Ground-state bootstrap of a loop of three Josephson junctions

Superconducting islands 1 and 2 and the ground, 0, are joined by the junctions 1–0 (area 0.5, two pairs at a time), 1–2 (area 0.5, flux phase π) and 2–0. A junction of the default area, 1, has capacitance C and Josephson energy 10, in units of e²/2C. A further capacitance C joins each of 1–0 and 2–0. H = 4nᵀc⁻¹n + V, where c is the capacitance matrix in units of C, nⱼ = −i ∂/∂φⱼ counts Cooper pairs, with no cut-off, and
  V = −10 cos φ₂ − 5 cos 2φ₁ + 5 cos(φ₁ − φ₂).
Bound the ground energy E₀ on both sides.

Bounds, including derived ones, are rounded outwards (lower ones down, upper ones up). Gaps and growth factors come from the printed numbers.

Here c = [2, −0.5; −0.5, 2.5], so the charging energy is (40n₁² + 16n₁n₂ + 32n₂²)/19. The ground state is invariant under (φ₁, φ₂) → (−φ₁, −φ₂). For an angle θ, write i[H, θ] = 2κm with [θ, m] = i, and V′ = i[m, V]. The stationarity of m sin tθ is the recursion 2κt⟨m cos tθ m⟩ = ⟨V′ sin tθ⟩ − ½κt³⟨cos tθ⟩. For instance, at t = 1:
  θ = 2φ₁: κ = 160/19, m = 0.5n₁ + 0.1n₂, V′ = sin φ₂ + 5 sin 2φ₁ − 2 sin(φ₁ − φ₂)
    ⟨m cos θ m⟩ = (95 − 160⟨cos 2φ₁⟩ − 38⟨cos(φ₁ + φ₂)⟩ − 19⟨cos(2φ₁ + φ₂)⟩ + 19⟨cos(2φ₁ − φ₂)⟩ − 95⟨cos 4φ₁⟩ + 38⟨cos(3φ₁ − φ₂)⟩)/640
  θ = φ₁ − φ₂: κ = 56/19, m = (4n₁ − 3n₂)/7, V′ = (−30 sin φ₂ + 40 sin 2φ₁ − 35 sin(φ₁ − φ₂))/7
    ⟨m cos θ m⟩ = (−665 + 570⟨cos φ₁⟩ + 760⟨cos(φ₁ + φ₂)⟩ − 392⟨cos(φ₁ − φ₂)⟩ − 570⟨cos(φ₁ − 2φ₂)⟩ − 760⟨cos(3φ₁ − φ₂)⟩ + 665⟨cos(2φ₁ − 2φ₂)⟩)/1568
  θ = φ₂: κ = 32/19, m = 0.25n₁ + n₂, V′ = 10 sin φ₂ + 2.5 sin 2φ₁ + 3.75 sin(φ₁ − φ₂)
    ⟨m cos θ m⟩ = (760 − 285⟨cos φ₁⟩ − 128⟨cos φ₂⟩ − 760⟨cos 2φ₂⟩ − 190⟨cos(2φ₁ + φ₂)⟩ + 190⟨cos(2φ₁ − φ₂)⟩ + 285⟨cos(φ₁ − 2φ₂)⟩)/512

For a real periodic F, H is the local energy ε = (H exp F)/exp F plus a positive form in the operators ∂ⱼ − ∂ⱼF. Take
  F = 1.5 cos φ₂ + 0.4 cos 2φ₁ − 0.5 cos(φ₁ − φ₂)
  ∂₁F = −0.8 sin 2φ₁ + 0.5 sin(φ₁ − φ₂)
  ∂₂F = −1.5 sin φ₂ − 0.5 sin(φ₁ − φ₂)
  ε = (−279 + 90 cos φ₁ − 710 cos φ₂ − 155 cos 2φ₁ + 64 cos(φ₁ + φ₂) + 335 cos(φ₁ − φ₂) + 180 cos 2φ₂ + 48 cos(2φ₁ + φ₂) − 48 cos(2φ₁ − φ₂) − 90 cos(φ₁ − 2φ₂) + 64 cos 4φ₁ − 64 cos(3φ₁ − φ₂) + 35 cos(2φ₁ − 2φ₂))/95
A sum of squares proves ε ≥ −13.22, so E₀ ≥ −13.22. With more harmonics,
  F = −1.27 cos φ₁ + 1.91 cos φ₂ + 0.1 cos 2φ₁ − 0.57 cos(φ₁ − φ₂) − 0.08 cos 2φ₂ + 0.03 cos(φ₁ − 2φ₂)
  ε = (−252489 − 35606 cos φ₁ − 352244 cos φ₂ − 116855 cos 2φ₁ − 44866 cos(φ₁ + φ₂) + 198192 cos(φ₁ − φ₂) + 122610 cos 2φ₂ − 25400 cos 3φ₁ + 7640 cos(2φ₁ + φ₂) + 50272 cos(2φ₁ − φ₂) + 3704 cos(φ₁ + 2φ₂) − 59186 cos(φ₁ − 2φ₂) − 24448 cos 3φ₂ + 2000 cos 4φ₁ − 9120 cos(3φ₁ − φ₂) − 640 cos(2φ₁ + 2φ₂) + 21097 cos(2φ₁ − 2φ₂) + 13494 cos(φ₁ − 3φ₂) + 1024 cos 4φ₂ + 360 cos(3φ₁ − 2φ₂) − 3420 cos(2φ₁ − 3φ₂) − 672 cos(φ₁ − 4φ₂) + 153 cos(2φ₁ − 4φ₂))/47500
Now ε ≥ −12.48, so E₀ ≥ −12.48.

At level L, an operator O combines products of up to L of V's exponentials, and of up to L − 1 with one nⱼ. Every state has ⟨O†O⟩ ≥ 0, and the ground state is stationary and has ⟨O†[H, O]⟩ ≥ 0 too. The least and greatest ⟨H⟩ that they allow bound E₀, by exactly checked semidefinite duals. The gap is from the lower bound to the best trial energy, relative to the zero-point energy, E₀ − min V ≈ 7.77.

L | operators | lower, from ⟨O†O⟩ alone | lower | upper | gap | seconds
1 | 9 | −13.19 | −12.95 | none | 0.093 | 0.06
2 | 39 | −12.2320 | −12.2280 | −5.20 | 1.9×10⁻⁴ | 0.6
3 | 103 | −12.22699 | −12.226562 | −9.71 | 3.3×10⁻⁶ | 16

Trial states give E₀ ≤ −11.98 (a product state) and E₀ ≤ −12.226536 (all |nⱼ| ≤ 15). With constraints left out at level 2:

restriction | lower | distance from the best trial energy grows by
no exponential multiplies an nⱼ | −12.252 | ×17
only multiples of one term's angle | −12.244 | ×12
⟨O†[H, O]⟩ ≥ 0 only at level 1, stationarity kept | −12.2319 | ×3.7
no new operator uses 2φ₁ | −12.2306 | ×2.8
no new operator uses φ₁ − φ₂ | −12.280 | ×37

The constraints bound other means too. The last two columns are uncertified.

mean of | certified at level 2, with ⟨H⟩ ≤ the trial energy | an optimum of ⟨O†O⟩ ≥ 0 at level 1 | product state
cos 2φ₁ | [0.5817, 0.5833] | 0.62 | 0.60
cos(φ₁ − φ₂) | [−0.8167, −0.8145] | −0.81 | −0.77
cos φ₂ | [0.87410, 0.87461] | 0.87 | 0.88
n₁² | [0.9656, 0.9735] | 0.68 | 0.95
n₁n₂ | [−0.2537, −0.2511] | −0.21 | 0 within 10⁻⁴
n₂² | [0.9959, 0.9992] | 0.85 | 0.97

O = −sin φ₂ has zero mean, ⟨O[H, O]⟩ ≤ 1.336 and ⟨O²⟩ ≥ 0.206, so E₁ − E₀ ≤ 6.486 (diagonalization gives 6.239). The harmonic approximation min V + ½Σω, with min V ≈ −20 and ω ≈ 6.85, 10.02, gives −11.565, which is provably too high.